A three-state model of the number of promoted electrons in methyllithium, bounded by hand

Methyllithium, H₃CLi, has C–Li in that order along the threefold axis z, and one H in the yz plane. It has C–H = 1.11 Å, C–Li = 1.97 Å and ∠HCLi = 113°. Take the Coulomb Hamiltonian Ĥ of 8 electrons (4 more are frozen) in 8 orbitals: 3a₁² 1e⁴ 4a₁² of Hartree–Fock (RHF) in cc-pVDZ, and the span of their 4 most occupied MP2 natural virtuals. A is the number of promoted electrons, the total occupation of the orbitals that RHF leaves empty.

Keep only the RHF determinant Φ and the normalized parts 1e 4a₁ → 5a₁ 2e of ĤΦ and 1e² → 2e² of ĤΦ. In that order, rounding defines a finite model. With rows separated by semicolons, the energy above Φ's, in 0.01 Eh, is
H = [0, 17, 19; 17, 156, 17; 19, 17, 164],
and A = 0.1B, with
B = [0, 0, 0; 0, 20, 0; 0, 0, 20].
Enclose ⟨B⟩ in the lowest eigenvector ψ of H, whose eigenvalue is E₀. Bounds are rounded outwards.

The bounds on s² and 2sΔ, and the second proof's energy U, are rounded up before they are used. Widths and the percentage come from the printed numbers.

Without its first row and column, H has Gershgorin discs that start at 156 − 17 = 139 and 164 − 17 = 147. By interlacing, its second eigenvalue is at least β = 139. The discs of B give 0 ≤ B ≤ 20. A trial vector with mean energy U and variance σ² is within an angle of ψ whose sine s obeys s² ≤ σ²/(σ² + (β − U)²). If B has mean b and variance Δ² in it, splitting ψ along and across it gives b − 2sΔ − s²(b − 0) ≤ ⟨B⟩ ≤ b + 2sΔ + s²(20 − b).

Φ itself has U = b = 0, σ² = 17² + 19² = 650 and Δ² = 0. So s² ≤ 650/(650 + 139²) ≈ 0.0326, 2sΔ ≤ 0, and ⟨B⟩ lies in [0.00, 0.66].

First-order perturbation theory gives (1, −17/156, −19/164), and 20 times that rounds to v = (20, −2, −2). Then v·v = 408, Hv = (−72, −6, 18) and Bv = (0, −40, −40), so U = −1464/408 ≈ −3.588235, σ² = 5544/408 − U² ≈ 0.71280, b = 160/408 ≈ 0.392 and Δ² = 3200/408 − b² ≈ 7.689. So s² ≤ 0.71280/(0.71280 + 142.588²) ≈ 3.51×10⁻⁵, 2sΔ ≤ 0.0329, and ⟨B⟩ lies in [0.359, 0.426].

Correcting each entry but the first by its residual over H_ii − U gives (20, −2 + 13.2/159.6, −2 − 10.8/167.6), and 25 times that rounds to v = (500, −48, −52). Then v·v = 255008, Hv = (−1804, 128, 156) and Bv = (0, −960, −1040), so U = −916256/255008 ≈ −3.5930481, σ² = 3295136/255008 − U² ≈ 0.011702, b = 100160/255008 ≈ 0.393 and Δ² = 2003200/255008 − b² ≈ 7.701. So s² ≤ 0.011702/(0.011702 + 142.593²) ≈ 5.76×10⁻⁷, 2sΔ ≤ 0.00422, and ⟨B⟩ lies in [0.3885, 0.3971].

A second proof needs no gap. If H + λB − L is positive, its mean in ψ gives λ⟨B⟩ ≥ L − E₀ ≥ L − U, with U = −3.59304 from the last v. Each L is just under the lowest eigenvalue of H + λB, found numerically, at the best of 12 round λ of each sign. For λ = 0.05 and L = −3.57374 that matrix is [3.57374, 17, 19; 17, 160.57374, 17; 19, 17, 168.57374]. Eliminating from the last row up, exactly but shown rounded, leaves [1.432244, 15.083925; 15.083925, 158.859357], and finally 1.432244 − 15.083925²/158.859357 ≈ 4×10⁻⁶. All pivots are positive, so ⟨B⟩ ≥ (−3.57374 + 3.59304)/0.05 = 0.386.

For λ = −0.05 and L = −3.6127 that matrix is [3.6127, 17, 19; 17, 158.6127, 17; 19, 17, 166.6127]. Eliminating from the last row up, exactly but shown rounded, leaves [1.445998, 15.061372; 15.061372, 156.878138], and finally 1.445998 − 15.061372²/156.878138 ≈ 4×10⁻⁶. All pivots are positive, so ⟨B⟩ ≤ (−3.6127 + 3.59304)/(−0.05) = 0.3932.

The second proof's interval is 1.2 times narrower than the first proof's best. Together they put ⟨B⟩ in [0.3885, 0.3932], and this model's ⟨A⟩ in [0.03885, 0.03932]. Diagonalization (uncertified) gives E₀ = −3.59311, a second eigenvalue of 142.6 against β = 139, and ⟨B⟩ = 0.390, of whose size the width is 1.2%. With all ¹A′ states of these orbitals, ⟨A⟩ would be 0.10; the bounds cover neither the truncation nor the rounding.